Delsarte–Yudin bounds for 45 particles on the sphere S² with the Yukawa repulsion exp(−8r)/r

N = 45 classical particles lie on the unit sphere in ℝ³, and r is the chord between two. The energy E sums exp(−8r)/r over all 990 pairs, and E₀ is its minimum.

Bounds are rounded outwards (lower ones down, upper ones up). Gaps come from the printed bounds, and shares of the gap are rounded so that they add up.

Write exp(−8r)/r as f(t), with t = x·y = 1 − r²/2. The zonal polynomials of S² are P₁ = t, P₂ = (3t² − 1)/2, P₃ = (5t³ − 3t)/2, P₄ = (35t⁴ − 30t² + 3)/8, P₅ = (63t⁵ − 70t³ + 15t)/8, P₆ = (231t⁶ − 315t⁴ + 105t² − 5)/16, P₇ = (429t⁷ − 693t⁵ + 315t³ − 35t)/16, … By the addition theorem, each structure factor S_k = 1 + (2/45) Σ_pairs P_k(t) is a sum of squares. For h = Σ c_k P_k,
E = 1012.5 c₀ − 22.5 h(1) + Σ_pairs (f − h) + 22.5 Σ_(k≥1) c_k S_k,
so E₀ ≥ 1012.5 c₀ − 22.5 h(1) if h ≤ f and c₁, c₂, … ≥ 0.

Where should h touch f? The uniform moments are ⟨t^j⟩ = 0, 1/3, 0, 1/5, 0, 1/7, 0, 1/9, 0, … If S₁ to S_m vanished, a particle's 44 partners would have Σ t^j = 45⟨t^j⟩ − 1 = −1, 14, −1, 8, −1, 38/7, −1, 4, −1, … up to j = m. Rule m, the Gauss or Radau quadrature for these sums, puts w partners at each root t of a polynomial. As f's derivatives are nonnegative, its Hermite interpolant there is an h ≤ f. Each has c_k ≥ 0, and proves E₀ ≥ 22.5 Σ w f. The last column is the rule's own 1 + Σ w P_(m+1)(t), which no real configuration can make negative. The table skips some m, and its entries are calculated from the unrounded t and w.
m | polynomial | t (w) | f(t) | lower bound | S_(m+1)
1 | 44t + 1 | −0.023 (44) | 7.509×10⁻⁶ | 0.007 | −21
2 | (t + 1)(43t − 13) | −1 (10.98), 0.302 (33.02) | 5.627×10⁻⁸, 6.662×10⁻⁵ | 0.04 | −23
3 | 41t² + 2t − 13 | −0.588 (21.94), 0.539 (22.06) | 3.608×10⁻⁷, 0.0004814 | 0.23 | −15
4 | (t + 1)(65t² − 22t − 13) | −1 (4.86), −0.309 (22.45), 0.647 (16.68) | 5.627×10⁻⁸, 1.478×10⁻⁶, 0.001439 | 0.54 | −16
6 | (t + 1)(77t³ − 25t² − 33t + 5) | −1 (2.72), −0.589 (14.31), 1/7 (16.94), 0.771 (10.03) | 5.627×10⁻⁸, 3.584×10⁻⁷, 2.158×10⁻⁵, 0.006600 | 1.49 | −12
7 | 203t⁴ + 28t³ − 162t² − 12t + 15 | −0.867 (7.52), −0.366 (14.12), 0.290 (14.21), 0.804 (8.15) | 1.002×10⁻⁷, 1.097×10⁻⁶, 6.085×10⁻⁵, 0.01066 | 1.975 | −9.1
9 | 84t⁵ + 21t⁴ − 84t³ − 14t² + 16t + 1 | −0.912 (4.99), −0.568 (10.11), −0.060 (12.12), 0.455 (10.53), 0.835 (6.26) | 8.208×10⁻⁸, 3.981×10⁻⁷, 5.982×10⁻⁶, 0.0002265, 0.01757 | 2.530 | −5.4
10 | (t + 1)(231t⁵ − 21t⁴ − 210t³ + 14t² + 35t − 1) | −1 (1.13), −0.822 (6.5), −0.448 (9.98), 0.028 (11.02), 0.493 (9.47), 0.840 (5.91) | 5.627×10⁻⁸, 1.220×10⁻⁷, 7.185×10⁻⁷, 1.029×10⁻⁵, 0.0003139, 0.01923 | 2.625 | −2.5
11 | 693t⁶ + 462t⁵ − 735t⁴ − 420t³ + 175t² + 70t − 5 | −0.951 (2.84), −0.741 (6.54), −0.383 (9.36), 0.063 (10.35), 0.504 (9.1), 0.841 (5.82) | 6.942×10⁻⁸, 1.760×10⁻⁷, 1.003×10⁻⁶, 1.282×10⁻⁵, 0.0003463, 0.01964 | 2.6452 | 4.9
At m = 12, the rule has a root outside (−1, 1). Rule 11 has S₁₃ = 10, S₁₄ = −4.2, S₁₅ = −2.1, S₁₆ = 1.6, S₁₇ = −0.73.

For an explicit h of degree 6, round the nodes to −1, −0.6, −0.6, 0.1, 0.1, 0.8, 0.8 (doubled where h is tangent). Calculated unrounded and shown to 5 decimals (or to one digit where that would give 0), f's divided differences are
order 0: 6×10⁻⁸, 3×10⁻⁷, 3×10⁻⁷, 0.00002, 0.00002, 0.01004, 0.01004
order 1: 7×10⁻⁷, 2×10⁻⁶, 0.00002, 0.00011, 0.01432, 0.15205
order 2: 2×10⁻⁶, 0.00003, 0.00012, 0.0203, 0.19676
order 3: 0.00003, 0.00013, 0.01441, 0.25209
order 4: 0.00009, 0.01021, 0.16977
order 5: 0.00562, 0.11397
order 6: 0.0602
h = 6×10⁻⁸ + (7×10⁻⁷)(t + 1) + (2×10⁻⁶)(t + 1)(t + 0.6) + 0.00003(t + 1)(t + 0.6)² + 0.00009(t + 1)(t + 0.6)²(t − 0.1) + 0.00562(t + 1)(t + 0.6)²(t − 0.1)² + 0.0602(t + 1)(t + 0.6)²(t − 0.1)²(t − 0.8)
= −0.00015 + 0.00268t − 0.00619t² − 0.04364t³ − 0.01696t⁴ + 0.07786t⁵ + 0.0602t⁶
= 0.003 + 0.00986 P₁ + 0.01484 P₂ + 0.01715 P₃ + 0.01489 P₄ + 0.00989 P₅ + 0.00417 P₆.
Here f − h = (t + 1)(t + 0.6)²(t − 0.1)²(t − 0.8)² f⁽⁷⁾(ξ)/5040 ≥ 0, h(1) = 0.0738 and E₀ ≥ 1.3.

Rule 11 violates S₁₄ ≥ 0. Linear programs go further, with h ≤ f proved in interval arithmetic.
degree | k > 11 held at S_k ≈ 0 | nearest shells t (w) with w ≥ 0.01, uncertified | lower bound | next S_k ≤ −0.002 (k ≤ 32) | seconds
14 | 14 | 0.069 (10.18), 0.505 (9.05), 0.842 (5.81) | 2.6467 | S₁₅ = −6.3 | 0.1
15 | 14, 15 | 0.092 (9.21), 0.508 (8.89), 0.842 (5.79) | 2.6504 | S₁₆ = −5.4 | 0.1
16 | 14, 15, 16 | 0.155 (6.13), 0.513 (8.59), 0.842 (5.77) | 2.6545 | S₁₇ = −5.2 | 0.09
17 | 14, 15, 16, 17 | 0.272 (3.49), 0.523 (7.93), 0.842 (5.74) | 2.6592 | S₁₈ = −4.1 | 0.1
32 | 14, 15, 16, 17, 18, 19, 20, 23, 24, 29, 30, 31 | 0.424 (5.01), 0.557 (4.87), 0.843 (5.68) | 2.6661 | – | 0.2

The best of 1000 numerical descents has, numerically, the point group D3, 8 kinds of site and the Delaunay coordinations 5 (×12), 6 (×33), with t from −1 to 0.864. Its verified energy gives 2.6661 ≤ E₀ ≤ 2.7348. Relative to the upper bound, the gap is 100% at degree 1, 99% at 2, 92% at 3, 80% at 4, 46% at 6, 28% at 7, 7.5% at 9, 4.0% at 10, 3.3% at 11, 3.2% at 14, 3.1% at 15, 2.9% at 16, 2.8% at 17 and 2.5% at 32.

Of the remaining gap of 0.0687, Σ (f − h) supplies 44.6% (all shares are uncertified, and from unrounded values). Here the trial's pairs are assigned to the relaxed optimum's nearest shell in t, for the first 7 of 12:
r | partners, relaxed | partners, trial | share of gap
0.560 | 5.68 | 5.73 | 39.8%
0.941 | 4.87 | 4.67 | 4.0%
1.073 | 5.01 | 5.47 | 0.5%
1.363 | 7.66 | 7.47 | 0.3%
1.499 | 3.87 | 3.47 | under 0.1%
1.679 | 4.38 | 3.6 | under 0.1%
1.712 | 3.28 | 4.93 | under 0.1%
The S_k supply 55.4%, with 20.2% from those that the next table leaves out. Forbidding P_k at degree 32 adds the last column to the relative gap. A 0 means zero within the solvers' tolerance.
k | c_k | relaxed S_k | trial S_k | share of gap | loss
1 | 0.0209 | 0 | 0 | 0% | 97%
2 | 0.0304 | 0 | 0.00046 | 0.5% | 97%
7 | 0.0166 | 0 | 0.016 | 8.7% | 35%
9 | 0.00552 | 0 | 0.046 | 8.3% | 11%
10 | 0.00233 | 0 | 0.017 | 1.3% | 3.7%
11 | 0.000619 | 0 | 0.75 | 15.2% | 0.50%
12 | 0 | 7.7 | 6.8 | 0% | 0
13 | 0 | 2.9 | 2.1 | 0% | 0
14 | 0.000218 | 0 | 0.17 | 1.2% | 0.42%

No slack term can exceed the gap, so a ground state has every r ≥ 0.35 (by interval bounds on the last f − h; the trial's least is 0.521) and S₁ ≤ 0.0687/(22.5c₁) ≤ 0.15, or |Σx| ≤ 2.6.